Casimir bounds for spins 3/2 on an elongated triangular bipyramid

All 8 sites have spin s = 3/2. H = Σ J Sᵢ·Sⱼ over 15 bonds:
J = 1 on 1–2, 1–3, 1–4, 1–7, 2–3, 2–5, 2–7, 3–6, 3–7, 4–5, 4–6, 4–8, 5–6, 5–8, 6–8
Bound E₀, the lowest of its 65,536 energies, by splitting H into solvable pieces.

Bounds are rounded outwards (lower ones down, upper ones up). Gaps, the slack and its shares come from the printed numbers.

If H is a sum of pieces, E₀ is at least the sum of their lowest eigenvalues. S(A) sums the spins on the sites A, so S(A)² = Σ s(s+1) + 2Σ Sᵢ·Sⱼ. Two such spins of sizes a and b, coupled to c (written a ⊗ b → c), have S(A)·S(B) = [c(c+1) − a(a+1) − b(b+1)]/2. Images are under the 12 symmetries generated by (1 2)(4 5), (2 3)(5 6) and (1 4)(2 5)(3 6)(7 8).

Minimizing each bond, E₀ ≥ −15×(3/2)×(3/2 + 1) = −56.25. That would need S₁·S(2,3,4,7) = −4×3.75 = −15, below its minimum −10.5.

A star is a site with some of its neighbours. A linear program shares the couplings among stars:
  0.5 S₁·S(2,3,4,7) ≥ −0.5×(3/2)×(6 + 1) = −5.25 [6 images]
  0.5 S₇·S(1,2,3) ≥ −0.5×(3/2)×(9/2 + 1) = −4.125; likewise S₈·S(4,5,6)
Pairs in several pieces get their full J: 2×0.5 = 1 on 1–2, 1–4, 1–7 (and pairs equivalent by symmetry). So E₀ ≥ −6×5.25 − 2×4.125 = −39.75. No weights do better: ⟨Sᵢ·Sⱼ⟩ = −2.25 on 1–2, 1–3, 2–3, 4–5, 4–6, 5–6; −3.25 on 1–4, 2–5, 3–6; −2.75 on 1–7, 2–7, 3–7, 4–8, 5–8, 6–8 obeys all such inequalities at this energy. But it makes S(1,2,3,7)² = 15 + 2×(−3×2.25 − 3×2.75) = −15, below its minimum 0.

Adding triangles and tetrahedra:
  0.5 S(1,2,3,7)² ≥ 0; likewise S(4,5,6,8)²
  S₁·S₄ ≥ −(3/2)×(3/2 + 1) = −3.75; likewise S₂·S₅ and S₃·S₆
Subtract the squares' s(s+1) terms, 4×3.75 = 15. So E₀ ≥ −3×3.75 − 15 = −26.25. Bicliques such as S(1,2)·S(3,7) gain nothing.

S(A)², S(B)² and S(A)·S(B) commute, so mixed pieces are solvable too, bonded or not:
  (83/250) S₁·S(2,3,4,7) + (73/1000) S(2,3,4,7)² is least at 3/2 ⊗ 3 → 3/2: (83/250)×(−6) + (73/1000)×12 = −279/250 [6 images]
  −(73/500) S₁·S(5,6,8) + (73/1000) S(5,6,8)² is least at 3/2 ⊗ 3/2 → 3: −(73/500)×(9/4) + (73/1000)×(15/4) = −219/4000 [6 images]
  (21/250) S(1,4)·S(7,8) + (21/125) S(1,4)² is least at 1 ⊗ 3 → 2: (21/250)×(−4) + (21/125)×2 = 0 [3 images]
  −(21/250) S₇·S(4,5,6) + (11/500) S(4,5,6)² is least at 3/2 ⊗ 5/2 → 4: −(21/250)×(15/4) + (11/500)×(35/4) = −49/400 [2 images]
Pairs in several pieces get their full J: 2×83/250 + 2×73/500 + 11/250 = 1 on 1–2; 42/125 + 2×83/250 = 1 on 1–4; 2×73/500 − 2×73/500 = 0 on 1–5; 83/250 + 4×73/500 + 21/250 = 1 on 1–7; 73/500 + 21/250 − 21/250 − 73/500 = 0 on 1–8 (and pairs equivalent by symmetry). Subtract the squares' s(s+1) terms, (2103/500)×(15/4) = 6309/400. So E₀ ≥ −6×279/250 − 6×219/4000 − 2×49/400 − 6309/400 = −11521/500.

Any state's mean energy bounds E₀ from above. A collinear state with 3, 4, 5, 7 down frustrates 1–2, 3–7, 4–5, 6–8 and gives −11×2.25 + 4×2.25 = −15.75. In a coupled state Sᵢ acts as gᵢS(A) (projection theorem), with g = 1 at first. Joining A to B adds the energy K times the product S(A)·S(B), where K = Σ J gᵢgⱼ over the bonds between them:
  Align S(1,8) to 3: g = 1/2.
  Align S(2,6) to 3: g = 1/2.
  Align S(3,5) to 3: g = 1/2.
  Align S(4,7) to 3: g = 1/2.
  S(1,8) with S(4,7), 3 ⊗ 3 → 0: product (0 − 12 − 12)/2 = −12, K = 3×1×(1/2)×(1/2) = 0.75, energy −9.
  S(2,6) with S(3,5), 3 ⊗ 3 → 0: product (0 − 12 − 12)/2 = −12, K = 4×1×(1/2)×(1/2) = 1, energy −12.
So E₀ ≤ −9 − 12 = −21, with S = 0.

method | certified E₀ | relative gap to −21.918
15 bonds | ≥ −56.250 | 157%
+ 74 stars | ≥ −39.750 | 81%
+ 10 triangles and tetrahedra | ≥ −26.250 | 20%
+ 9 bicliques | ≥ −26.250 | 20%
17 pieces as above | ≥ −23.042 | 5.1%
SDP, ⟨O†O⟩ ≥ 0 for O linear in the spins (6 moments, <0.1 s) | ≥ −26.251 | 20%
SDP, O quadratic (59 moments, <0.1 s) | ≥ −22.323 | 1.8%
collinear | ≤ −15.750 | 28%
coupled | ≤ −21.000 | 4.2%
matrix-product state (44 multiplets kept, S = 0, 0.9 s) | ≤ −21.918 | 0

Uncertified ⟨Sᵢ·Sⱼ⟩, averaged over images, in the matrix-product state (coupled state in brackets): −0.93 (−1.00) on 1–2, −3.06 (−3.00) on 1–4, −1.20 (−1.00) on 1–7. The last split's slack, −21.918 + 23.042 = 1.124, divides among its pieces by how far their means in that state (from unrounded correlations) exceed their minima:
piece | mean | minimum | share with images
0.084 S(1,4)·S(7,8) + 0.168 S(1,4)² | 0.182 | 0 | 49%
−0.146 S₁·S(5,6,8) + 0.073 S(5,6,8)² | −0.008 | −219/4000 | 25%
0.332 S₁·S(2,3,4,7) + 0.073 S(2,3,4,7)² | −1.074 | −1.116 | 22%
−0.084 S₇·S(4,5,6) + 0.022 S(4,5,6)² | −0.101 | −0.1225 | 4%